Eleven impenetrable particles of unequal masses

Point particles of masses 1, 1, 2, 4, 1, 6, 6, 2, 2, 4 and 4 keep that order in a hard box of length 1. H = −Σ(1/mᵢ)∂ᵢ², and ψ vanishes at every contact, so this is a billiard in an 11-simplex. Bound its ground energy E, in units of π².

Bounds are rounded outwards (lower ones down, upper ones up). Percentages come from the printed bounds.

Equal masses m are free fermions with E = 506/m, and adding mass lowers E, so 253/3 ≤ E ≤ 506.

Let s₀, …, s₁₁ be the gaps. Their product φ is positive, and its local energy Hφ/φ, whose minimum is a lower bound (Barta), is 2/(s₀s₁) + 2/(s₁s₂) + 1/(s₂s₃) + 1/(2s₃s₄) + 2/(s₄s₅) + 1/(3s₅s₆) + 1/(3s₆s₇) + 1/(s₇s₈) + 1/(s₈s₉) + 1/(2s₉s₁₀) + 1/(2s₁₀s₁₁). Apply AM–GM with the weights (8, 6, 5, 3, 8, 2, 3, 5, 5, 3, 5)/53. The resulting monomial is least at s = (8, 14, 11, 8, 11, 10, 5, 8, 10, 8, 8, 5)/106, so π²E ≥ 8×53³/(5¹⁰·6⁶·8⁵⁶·10³⁵·11²²·12⁸·14¹⁴·18³·20⁵)^(1/53), or E ≥ 143.0.

Dropping the kinetic energy of every (k + 1)-th particle turns it into a wall that may stand anywhere. A block between walls costs e/length², and by Hölder the blocks together cost at least (Σ∛e)³. Unequal blocks are triangles and tetrahedra, certified by finite elements. Their e and all cube roots are rounded down.

k | frozen particles | blocks' masses and e | cost
1 | 1, 3, 5, 7, 9, 11 | (1) 1; (4) 1/4; (6) 1/6; (2) 1/2; (4) 1/4 | (1 + 0.629 + 0.550 + 0.793 + 0.629)³ ≥ 46.69
1 | 2, 4, 6, 8, 10 | (1) 1; (2) 1/2; (1) 1; (6) 1/6; (2) 1/2; (4) 1/4 | (1 + 0.793 + 1 + 0.550 + 0.793 + 0.629)³ ≥ 108.1
2 | 1, 4, 7, 10 | (1, 2) 3.643; (1, 6) 2.475; (2, 2) 5/2; (4) 1/4 | (1.538 + 1.352 + 1.357 + 0.629)³ ≥ 115.9
2 | 2, 5, 8, 11 | (1) 1; (2, 4) 1.821; (6, 6) 5/6; (2, 4) 1.821 | (1 + 1.221 + 0.941 + 1.221)³ ≥ 84.20
2 | 3, 6, 9 | (1, 1) 5; (4, 1) 2.812; (6, 2) 1.555; (4, 4) 5/4 | (1.709 + 1.411 + 1.158 + 1.077)³ ≥ 153.5
3 | 1, 5, 9 | (1, 2, 4) 7.518; (6, 6, 2) 3.665; (4, 4) 5/4 | (1.958 + 1.541 + 1.077)³ ≥ 95.82
3 | 2, 6, 10 | (1) 1; (2, 4, 1) 7.895; (6, 2, 2) 5.063; (4) 1/4 | (1 + 1.991 + 1.717 + 0.629)³ ≥ 152.0
3 | 3, 7, 11 | (1, 1) 5; (4, 1, 6) 5.466; (2, 2, 4) 5.629 | (1.709 + 1.761 + 1.778)³ ≥ 144.5
3 | 4, 8 | (1, 1, 2) 11.25; (1, 6, 6) 5.220; (2, 4, 4) 4.581 | (2.240 + 1.734 + 1.660)³ ≥ 178.8

Each particle moves in k of its k + 1 rows, so E ≥ 46.69 + 108.1 ≥ 154.7, E ≥ (115.9 + 84.20 + 153.5)/2 ≥ 176.8 and E ≥ (95.82 + 152.0 + 144.5 + 178.8)/3 ≥ 190.3. From above, try Πsᵃ, with a power a for each gap.

gap | adjacent Σ1/m | a | Σ(1/m)/(2a − 1) | mean s
s₀ | 1 | 3/2 | 1/2 | 4/45 = 0.089
s₁ | 1 + 1 = 2 | 7/4 | 4/5 | 4.5/45 = 0.100
s₂ | 1 + 1/2 = 3/2 | 7/4 | 3/5 | 4.5/45 = 0.100
s₃ | 1/2 + 1/4 = 3/4 | 5/4 | 1/2 | 3.5/45 = 0.078
s₄ | 1/4 + 1 = 5/4 | 3/2 | 5/8 | 4/45 = 0.089
s₅ | 1 + 1/6 = 7/6 | 3/2 | 7/12 | 4/45 = 0.089
s₆ | 1/6 + 1/6 = 1/3 | 1 | 1/3 | 3/45 = 0.067
s₇ | 1/6 + 1/2 = 2/3 | 5/4 | 4/9 | 3.5/45 = 0.078
s₈ | 1/2 + 1/2 = 1 | 3/2 | 1/2 | 4/45 = 0.089
s₉ | 1/2 + 1/4 = 3/4 | 5/4 | 1/2 | 3.5/45 = 0.078
s₁₀ | 1/4 + 1/4 = 1/2 | 5/4 | 1/3 | 3.5/45 = 0.078
s₁₁ | 1/4 | 1 | 1/4 | 3/45 = 0.067

With Σ(2a + 1) = 45 and the fourth column's sum, Dirichlet's integral gives π²E ≤ 44×43×(2149/360)/4. A polynomial factor improves on it:

degree | terms | E ≤ | excess over 190.3 | time
0 | 1 | 286.1 | 50% | 5 ms
1 | 12 | 281.3 | 48% | 6 ms
2 | 78 | 259.3 | 36% | 10 ms
3 | 364 | 252.6 | 33% | 0.3 s

So 190.3 ≤ E ≤ 252.6, where the lower bound is that of k = 3. The last trial state has the mean gaps (0.088, 0.110, 0.102, 0.081, 0.094, 0.092, 0.063, 0.076, 0.087, 0.079, 0.070, 0.058).